Building a superpotential for an algebraically screened charge, one function at a time

In the continuum in three dimensions, H = −½∇² + V(r) in atomic units, with V(r) = −1/(r(1 + 0.002r)³). Bound the lowest level E with ℓ = 0 and with ℓ = 1 by factorizing H. Errors are relative to the binding energy.

Bounds are rounded outwards (lower ones down, upper ones up). Errors come from the printed numbers, unless stated otherwise; those marked "under" are worst cases, rounded up.

For ℓ = 0 and any φ(r), let A = d/dr − 1/r + φ. On reduced radial functions H = ½A†A + L, where L = V + ½(φ′ + 2φ/r − φ²), so E ≥ inf L (Barta), as A†A ≥ 0. If the solution of Au = 0 has a finite norm and energy, it gives the upper bound ⟨L⟩. Maximizing inf L is a convex problem. Of 27 candidate terms, each step adds the one that does best and can be rounded and proved in interval arithmetic, with near ties going to the shorter formula. A few of the others, picked by rank, are compared with it, using unrounded and uncertified optima. The tables give each step's bounds, L at a few radii, and the time to round and prove the lower bound. Errors are measured from the middle of the node count's interval.

1. Alone, a constant leaves an error of 1.2%. Using 1/(5 + r) instead would make it 14 times as large, and using e^(−0.2r) instead would make it 17 times as large. With φ = 1, L = 1/r − 0.5 − 1/(r(1 + 0.002r)³) ≥ −0.5, tightest at r = ∞. Here u = r exp(−r).
2. Adding 1/(5 + r) removes 92% of the error. That gain would be 99% as large with e^(−0.2r), 54% with 1/r and under 1% with r e^(−r). With φ = 0.9944 + 0.033/(5 + r), L = 0.9944/r − 0.49441568 − 1/(r(1 + 0.002r)³) + 0.033/(r(5 + r)) − 0.0328152/(5 + r) − 0.0170445/(5 + r)² ≥ −0.4945, tightest at r ≈ 0.88. Here u = r (5 + r)^(−0.033) exp(−0.9944r).
3. Adding r/(25 + r²) removes 95% of the error. That gain would be 99.7% as large with r e^(−0.2r), 88% with r/√(4 + r²) and under 1% with 1/r. With φ = 0.994 + 0.0307/(5 + r) + 0.02266r/(25 + r²), L = 0.994/r − 0.494018 − 1/(r(1 + 0.002r)³) + 0.0307/(r(5 + r)) − 0.0305158/(5 + r) + 0.03399/(25 + r²) − 0.02252404r/(25 + r²) − 0.015821245/(5 + r)² − 0.000695662r/((5 + r)(25 + r²)) − 0.0229167378r²/(25 + r²)² ≥ −0.494059, tightest at r ≈ 0.66 and 2.5.
4. Adding r/(1 + r²) removes 62% of the error. That gain would be 97% as large with r e^(−r²). With φ = 0.994 + 0.03006/(5 + r) + 0.0224r/(25 + r²) + 0.000192r/(1 + r²), φ′ = −0.03006/(5 + r)² − 0.0224(5 + r)(r − 5)/(25 + r²)² − 0.000192(1 + r)(r − 1)/(1 + r²)² and L ≥ −0.4940445, tightest at r ≈ 0.24, 0.84 and 2.1.

A validated node count gives −0.494035763 < E < −0.494035762.
step | lower | error | upper | error | L(0.2) | L(0.66) | L(1.3) | L(2.4) | L(5) | time
1 | −0.5 | 1.2% | −0.4940357617 | under 3×10⁻⁷% | −0.4940 | −0.4940 | −0.4940 | −0.4941 | −0.4941 | 8 ms
2 | −0.4945 | 0.094% | −0.49403549 | 0.000055% | −0.49163 | −0.49441 | −0.49436 | −0.49369 | −0.49245 | 50 ms
3 | −0.494059 | 0.0047% | −0.4940357599 | under 7×10⁻⁷% | −0.493782 | −0.494059 | −0.494042 | −0.494058 | −0.493741 | 0.1 s
4 | −0.4940445 | 0.0018% | −0.4940357590 | 7.1×10⁻⁷% | −0.4940432 | −0.4940435 | −0.4940421 | −0.4940427 | −0.493698 | 0.2 s

Refitting without one term multiplies the final unrounded error by 190 (a constant), 700 (1/(5 + r)), 44 (r/(25 + r²)) and 2.6 (r/(1 + r²)).

For ℓ = 1, L = V + ½(φ′ + 4φ/r − φ²).

1. Alone, a constant leaves an error of 4.9%. Using 1/(20 + r) instead would make it 1.8 times as large, and using e^(−0.05r) instead would make it 2.1 times as large. With φ = 0.5, L = 1/r − 0.125 − 1/(r(1 + 0.002r)³) ≥ −0.125, tightest at r = ∞. Here u = r² exp(−0.5r).
2. Adding 1/(20 + r) removes 96% of the error. That gain would be 99% as large with e^(−0.05r). With φ = 0.4885 + 0.27/(20 + r), L = 0.977/r − 0.119316125 − 1/(r(1 + 0.002r)³) + 0.54/(r(20 + r)) − 0.131895/(20 + r) − 0.17145/(20 + r)² ≥ −0.11934, tightest at r ≈ 3.7 and ∞. Here u = r² (20 + r)^(−0.27) exp(−0.4885r).
3. Adding r e^(−0.05r) removes 97% of the error. That gain would be 99% as large with r/(400 + r²). With φ = 0.488 + 0.24/(20 + r) + 0.000551r e^(−0.05r), L = 0.976/r − 0.119072 − 1/(r(1 + 0.002r)³) + 0.0013775e^(−0.05r) − 0.000282663r e^(−0.05r) − 0.0000001518005r²e^(−0.1r) + 0.48/(r(20 + r)) − 0.11712/(20 + r) − 0.00013224r e^(−0.05r)/(20 + r) − 0.1488/(20 + r)² ≥ −0.1191238, tightest at r ≈ 5.0.

A validated node count gives −0.119117682 < E < −0.119117680.
step | lower | error | upper | error | L(1) | L(2.8) | L(4.7) | L(7.3) | L(10) | time
1 | −0.125 | 4.9% | −0.119117649 | 0.000027% | −0.1190 | −0.1191 | −0.1191 | −0.1192 | −0.1192 | 8 ms
2 | −0.11934 | 0.19% | −0.11911726 | 0.00035% | −0.11730 | −0.11925 | −0.11929 | −0.11899 | −0.11864 | 50 ms
3 | −0.1191238 | 0.0051% | −0.1191176782 | under 4×10⁻⁶% | −0.1191180 | −0.1191198 | −0.1191236 | −0.1191165 | −0.1190848 | 90 ms

These factorizations alone put the excitation energy between 0.374911 and 0.374927.